Two-sided bounds on the π ionization energies of thymine

Thymine, C₅H₆N₂O₂, has the SMILES Cc1c[nH]c(=O)[nH]c1=O, whose order numbers its heavy atoms. Its heavy atoms are held planar, with these (x, y, z) in Å and their images under x → −x: C1 (0, 0.24, −2.24), C2 (0, 0.12, −0.74), C3 (0, 1.18, 0.10), N4 (0, 1.04, 1.47), C5 (0, −0.18, 2.13), O6 (0, −0.29, 3.35), N7 (0, −1.25, 1.25), C8 (0, −1.23, −0.16), O9 (0, −2.27, −0.79), H on C1 (0.88, −0.26, −2.67), H on C1 (0, 1.28, −2.55). The other hydrogens lie on the outer bisectors, with C–H = 1.09 Å and N–H = 1.01 Å. π means odd in x. Ĥ is the Coulomb Hamiltonian of 8 of its 12 valence π electrons (58 electrons in all are frozen) in 8 orbitals: π₃² π₄² π₅² π₆² of Hartree–Fock (RHF) in 6-31G, and the 4 virtual π combinations closest to the STO-3G space. Its rounded integrals define a finite-basis problem, not the continuum one. Energies are in eV, with totals counted from E(RHF) = −451.301 Eh. The Fock levels are π₃ −15.33 (22% on O9), π₄ −13.92 (25% on N4), π₅ −11.67 (46% on N7), π₆ −9.56 (37% on C2), π₇ 4.46 (37% on C3), π₈ 5.94 (47% on C5), π₉ 9.78 (25% on C8) and π₁₀ 18.00 (49% on H). Percentages are uncertified weights of orbitals on atoms (all H together) and, below, of vectors in excitations i → a of the RHF determinant (only the largest are listed).

ψ is the lowest of 1764 ¹A′ states (in Cs). Bound the vertical ionization energies I₁ ≤ I₂ ≤ …, counted within each symmetry, to ²A″ states of C₅H₆N₂O₂⁺ in the same orbitals, with trial spaces of up to n + 1 holes and n particles (1h, 2h1p, …) and sharp floors under higher levels. Bounds are rounded outwards. Widths are taken from the printed bounds; other table entries, intermediate steps and diagnostics use unrounded values.

As exceptions, the intervals for I + ε and comparisons between bounds come from the printed numbers. In the tables, the Ritz value θ₁ is an upper bound, and so is rounded up.

A converged Temple bound fixes ψ's energy at −1.3579. Counted from there, Ritz values θ_j are upper bounds on I_j. Let W be the Gram matrix of their residuals, with W₁₁ = σ₁². Let β_m be level m + 1, rounded down after an untimed diagonalization and proved by a Cholesky factorization, so that I_(m+1) ≥ β_m. If θ_m < β_m, the eigenvalues of the m×m matrix θ_j δ_jk − W_jk/√((β_m − θ_j)(β_m − θ_k)) are lower bounds on I₁ to I_m (Lehmann; Temple for m = 1).

²A″ has 2352 states, beginning with 90% π₆ hole, 86% π₅ hole, 79% π₄ hole and 72% π₃ hole, and β₁ = 10.80, β₂ = 12.91 and β₃ = 14.13. The bare π₆ hole has θ = 9.557 + 1.358, and 28% of its variance is from 2h1p terms; its largest part is 5.2% π₅² π₆ → π₈². At 3h2p, θ₁ = 9.404, θ₂ = 10.933, W₁₁ = 2.689, W₂₂ = 4.420 and |W₁₂| = 0.1035. Temple gives I₁ ≥ 9.404 − 2.689/(10.80 − 9.404) ≈ 7.47. For m = 2 the diagonal is 9.404 − 2.689/3.506 = 8.64 and 10.933 − 4.420/1.977 = 8.70, and the coupling 0.1035/√(3.506×1.977) = 0.0393, so I₁ ≥ 8.61 and I₂ ≥ 8.71.
space | size | ms | θ₁ | σ₁ | I₁ ≥ (m = 1) | I₁ ≥ (m = 2) | I₁ ≥ (m = 3) | I₂ without β₁ | I₃ without β₂
1h | 4 | 13 | 10.92 | 5.62 | – | – | – | ≤ 13.03 | ≤ 15.29
2h1p | 68 | 16 | 10.30 | 5.00 | −38.97 | −14.72 | – | [0.74, 11.91] | ≤ 14.17
3h2p | 412 | 23 | 9.41 | 1.64 | 7.47 | 8.61 | 7.95 | [9.06, 10.94] | [9.60, 13.07]
4h3p | 1176 | 180 | 9.36 | 0.966 | 8.70 | 9.08 | 9.15 | [10.44, 10.84] | [11.64, 12.95]
5h4p | 1940 | 720 | 9.3351 | 0.191 | 9.3099 | 9.3247 | 9.3273 | [10.787, 10.810] | [12.837, 12.913]
6h5p | 2284 | 1100 | 9.3345 | 0.0695 | 9.3312 | 9.3331 | 9.3334 | [10.8055, 10.8083] | [12.9020, 12.9113]
At 5h4p, m = 3 is 3.2 times as tight as Temple.

The best bounds, including those from β, compare with Koopmans' theorem (ε is the Fock level, as rounded) as follows, for the distinct tabulated levels enclosed to within 2 eV:
state | largest part | I | width/I | Koopmans' −ε | I + ε
1 ²A″ | 90% π₆ hole | [9.3334, 9.3345] | 0.012% | 9.56 | [−0.2266, −0.2255]
2 ²A″ | 86% π₅ hole | [10.8055, 10.8083] | 0.026% | 11.67 | [−0.8645, −0.8617]
3 ²A″ | 79% π₄ hole | [12.91, 12.9113] | 0.010% | 13.92 | [−1.0100, −1.0087]